Onsager's bound for 37 ions in an anisotropic harmonic trap

37 classical point ions move in three dimensions: 30 of kind A (charge q = 1), 4 of kind B (charge q = 6) and 3 of kind C (charge q = 8). A pair at distance r has the energy qq′/r, and the trap gives each particle q(x² + 4y² + 4z²)/2. Enclose the lowest energy E₀.

Bounds are rounded outwards (lower ones down, upper ones up), and the balanced spring constants down. Gaps come from the printed bounds.

Onsager's idea is to smear each charge over a ball of radius a. By Newton's theorem that can only lower the repulsions, and it adds the self-energy 3q²/(5a). The result is a charged fluid, whose energy is convex in its density, so it can't lie below the fluid's equilibrium.

The fluid. A uniform ellipsoid with charge Q = 78 cancels the trap if its semi-axes have the product 3Q/9 = 26 and its depolarizing factors are 1/9, 4/9 and 4/9. The semi-axes X, Y, Z = 6.08923, 2.06636, 2.06636 balance spring constants of 0.99999, 3.99999, 3.99999, just below the true ones, which keeps the bound valid. Its energy is 0.9Q² R_F(X², Y², Z²) = 5475.6 × 0.3044328 ≈ 1666.952, with Carlson's elliptic integral.

Smearing also raises a particle's trap energy by (9/10)qa². The two costs are least at a³ = (1/3)q, when the ball has the fluid's density, and then total 0.9q²/a. The table uses the unrounded a.
kind | a | cost each | cost in all
A | 0.6934 | 1.29802 | 38.941
B | 1.2599 | 25.7159 | 102.864
C | 1.3867 | 41.53679 | 124.610
Subtracting 266.415 gives E₀ ≥ 1400.53.

The best of 300 numerical descents gives 1400.53 ≤ E₀ ≤ 1403.30. Smearing adds 19.73 to each of its second moments Σqx², which the table compares with the fluid's.
axis | fluid's edge | farthest particle | fluid's moment | crystal's | smeared crystal's
x | 6.09 | 4.50 | 578.4 | 558.8 | 578.5
y | 2.07 | 1.65 | 66.61 | 47.07 | 66.80
z | 2.07 | 1.58 | 66.61 | 47.12 | 66.85

Overlapping balls account for 12.4% of the gap (uncertified, from unrounded values): 51 AA pairs within 1.39, the closest at 1.12 (1.3%); 26 AB pairs within 1.95, the closest at 1.59 (3.9%); 19 AC pairs within 2.08, the closest at 1.75 (3.1%); 4 BB pairs within 2.52, the closest at 2.14 (1.6%) and 4 BC pairs within 2.65, the closest at 2.25 (2.5%). The rest is the smeared crystal's energy above the fluid's. Relative to the correlation energy, 263.7, by which the crystal undercuts the 1666.952 of the fluid, the gap is 1.1%. Other shapes, each at its best size, do no better:
smearing | lower bound | gap
hollow spheres | 1387.2 | 6.1%
Gaussian clouds | 1391.5 | 4.5%
balls of one radius, 1.161 | 1383.1 | 7.7%

By the virial theorem the trap holds a third of E₀, so in any ground state its energy is between 466.84 and 467.77.